Handy–Bessis bounds for the double well 0.1 cosh 2x − cosh x

A particle on the whole line has H = ½p² + V, with V = 0.1 cosh 2x − cosh x and ħ = m = 1. Bound the lowest level, E₀.

Bounds, including derived ones, are rounded outwards (lower ones down, upper ones up). Widths and widening factors come from the printed numbers.

In z = eˣ the potential is 0.05z² − 0.5z − 0.5z⁻¹ + 0.05z⁻², and a prime is d/dx = z d/dz. The lowest state has no node, so μₜ = ∫zᵗψ dx are the moments of a positive measure. For a test function h, (H − E)h = R with
  R = −0.5h″ + (0.05z² − 0.5z − 0.5z⁻¹ + 0.05z⁻² − E)h.
At E = E₀, ∫Rψ dx = 0. Taking h = zᵗ for any integer t gives
  0.05μₜ₊₂ − 0.5μₜ₊₁ − [0.5t² + E]μₜ − 0.5μₜ₋₁ + 0.05μₜ₋₂ = 0
With μ₀ = 1 and μ₋ₜ = μₜ, in terms of E and μ₁,
  μ₂ = 10E + 10μ₁
  μ₃ = 10 + 100E + 109μ₁ + 20Eμ₁
  μ₄ = 99 + 1400E + 200E² + 1500μ₁ + 400Eμ₁
  μ₅ = 1890 + 23300E + 4000E² + 24909μ₁ + 7980Eμ₁ + 400E²μ₁
  μ₆ = 34840 + 459970E + 100000E² + 4000E³ + 490170μ₁ + 174000Eμ₁ + 12000E²μ₁

Their Hankel matrix must be positive, also when weighted by z. Where that fails, some h has R > 0, which the integral above forbids at E₀. At E = −1.2,
  h = z² − 40z + 480 − 40z⁻¹ + z⁻²
  h″ = 4z² − 40z − 40z⁻¹ + 4z⁻²
  R = 0.05z⁴ − 2.5z³ + 43.2z² − 270.5z + 616.1 − 270.5z⁻¹ + 43.2z⁻² − 2.5z⁻³ + 0.05z⁻⁴
R is positive for z > 0, with minimum 8.2 at z ≈ 0.217 and 4.62. As h > 0 too, the local energy E + R/h exceeds E, and E₀ > −1.2 (Barta).
At E = −1.06,
  h = z⁵ − 100z⁴ + 3500z³ − 48000z² + 200000z + 800000 + 200000z⁻¹ − 48000z⁻² + 3500z⁻³ − 100z⁻⁴ + z⁻⁵
  h″ = 25z⁵ − 1600z⁴ + 31500z³ − 192000z² + 200000z + 200000z⁻¹ − 192000z⁻² + 31500z⁻³ − 1600z⁻⁴ + 25z⁻⁵
  R = 0.05z⁷ − 5.5z⁶ + 213.56z⁵ − 3456.5z⁴ + 22010.05z³ − 16635z² − 253825z + 643200 − 253825z⁻¹ − 16635z⁻² + 22010.05z⁻³ − 3456.5z⁻⁴ + 213.56z⁻⁵ − 5.5z⁻⁶ + 0.05z⁻⁷
R is positive for z > 0, with minimum 4200 at z ≈ 0.299 and 3.35. Also h > 0, so E₀ > −1.06.
At E = −0.7,
  h = z³ − 60z² + 1300z − 8600 + 1300z⁻¹ − 60z⁻² + z⁻³
  h″ = 9z³ − 240z² + 1300z + 1300z⁻¹ − 240z⁻² + 9z⁻³
  R = 0.05z⁵ − 3.5z⁴ + 91.2z³ − 1002.5z² + 4655.05z − 7326 + 4655.05z⁻¹ − 1002.5z⁻² + 91.2z⁻³ − 3.5z⁻⁴ + 0.05z⁻⁵
R is positive for z > 0, with minimum 150 at z ≈ 1.00. Here h changes sign at z ≈ 0.0882 and 11.3. Kept only where h < 0, so that hR < 0, the test function is a trial state of energy below E, so E₀ < −0.7.
At E = −0.82,
  h = z⁶ − 100z⁵ + 4000z⁴ − 77000z³ + 670000z² − 1000000z − 12800000 − 1000000z⁻¹ + 670000z⁻² − 77000z⁻³ + 4000z⁻⁴ − 100z⁻⁵ + z⁻⁶
  h″ = 36z⁶ − 2500z⁵ + 64000z⁴ − 693000z³ + 2680000z² − 1000000z − 1000000z⁻¹ + 2680000z⁻² − 693000z⁻³ + 64000z⁻⁴ − 2500z⁻⁵ + 36z⁻⁶
  R = 0.05z⁸ − 5.5z⁷ + 232.82z⁶ − 4682.5z⁵ + 43330.05z⁴ − 103645z³ − 891900z² + 5691150z − 9429000 + 5691150z⁻¹ − 891900z⁻² − 103645z⁻³ + 43330.05z⁻⁴ − 4682.5z⁻⁵ + 232.82z⁻⁶ − 5.5z⁻⁷ + 0.05z⁻⁸
R is positive for z > 0, with minimum 40000 at z ≈ 1.00. Here h changes sign at z ≈ 0.0785 and 12.7, so E₀ < −0.82.
The table has the best bounds found as more moments are used, each with an exactly checked h. Diagonalization guides the search for E. The interval's width is relative to the first excitation energy, E₁ − E₀ ≈ 0.396.

moments | matrix size | E₀ | width | seconds
z⁻² to z² | 3 | ≥ −1.36 | — | 0.03
z⁻³ to z³ | 4 | ≥ −1.36 | — | 0.04
z⁻⁴ to z⁴ | 5 | ≥ −1.15 | — | 0.04
z⁻⁵ to z⁵ | 6 | [−1.15, −0.75] | 1.0 | 0.05
z⁻⁶ to z⁶ | 7 | [−1.15, −0.75] | 1.0 | 0.05
z⁻⁷ to z⁷ | 8 | [−1.02, −0.75] | 0.68 | 0.06
z⁻⁸ to z⁸ | 9 | [−1.02, −0.84] | 0.45 | 0.07
z⁻¹⁰ to z¹⁰ | 11 | [−0.946, −0.901] | 0.11 | 0.09
z⁻¹² to z¹² | 13 | [−0.923, −0.9143] | 0.022 | 0.1
z⁻¹⁴ to z¹⁴ | 15 | [−0.9175, −0.91653] | 0.0024 | 0.2
z⁻¹⁶ to z¹⁶ | 17 | [−0.91689, −0.91662] | 6.8×10⁻⁴ | 0.3

With moments from z⁻¹⁰ to z¹⁰: leaving out the matrix weighted by z widens the interval to [−1.03, −0.901], by a factor of 2.9.

Let E* be the lowest level for V = 0.1 cosh 2x − 0.5 cosh x. With test functions h,
  R = −0.5h″ + (0.05z² − 0.25z − 0.25z⁻¹ + 0.05z⁻² − E)h
  0.05μₜ₊₂ − 0.25μₜ₊₁ − [0.5t² + E]μₜ − 0.25μₜ₋₁ + 0.05μₜ₋₂ = 0
  μ₂ = 10E + 5μ₁
  μ₃ = 5 + 50E + 34μ₁ + 20Eμ₁
  μ₄ = 24 + 650E + 200E² + 375μ₁ + 200Eμ₁
At E = −0.17,
  h = z⁴ − 60z³ + 1430z² − 15800z + 73600 − 15800z⁻¹ + 1430z⁻² − 60z⁻³ + z⁻⁴
  h″ = 16z⁴ − 540z³ + 5720z² − 15800z − 15800z⁻¹ + 5720z⁻² − 540z⁻³ + 16z⁻⁴
  R = 0.05z⁶ − 3.25z⁵ + 78.67z⁴ − 887.95z³ + 5028.15z² − 14336.5z + 20555 − 14336.5z⁻¹ + 5028.15z⁻² − 887.95z⁻³ + 78.67z⁻⁴ − 3.25z⁻⁵ + 0.05z⁻⁶
R is positive for z > 0, with minimum 19 at z ≈ 0.456 and 2.19. Also h > 0, so E* > −0.17.
At E = −0.14,
  h = z⁵ − 100z⁴ + 4000z³ − 79000z² + 802000z − 3460000 + 802000z⁻¹ − 79000z⁻² + 4000z⁻³ − 100z⁻⁴ + z⁻⁵
  h″ = 25z⁵ − 1600z⁴ + 36000z³ − 316000z² + 802000z + 802000z⁻¹ − 316000z⁻² + 36000z⁻³ − 1600z⁻⁴ + 25z⁻⁵
  R = 0.05z⁷ − 5.25z⁶ + 212.64z⁵ − 4164.25z⁴ + 42435.05z³ − 227565z² + 636330z − 893300 + 636330z⁻¹ − 227565z⁻² + 42435.05z⁻³ − 4164.25z⁻⁴ + 212.64z⁻⁵ − 5.25z⁻⁶ + 0.05z⁻⁷
R is positive for z > 0, with minimum 1200 at z ≈ 1.00. Here h changes sign at z ≈ 0.0735 and 13.6, so E* < −0.14.
Moments from z⁻¹⁶ to z¹⁶ put E* in [−0.1529, −0.15191], and E* − E₀ in [0.76372, 0.76498].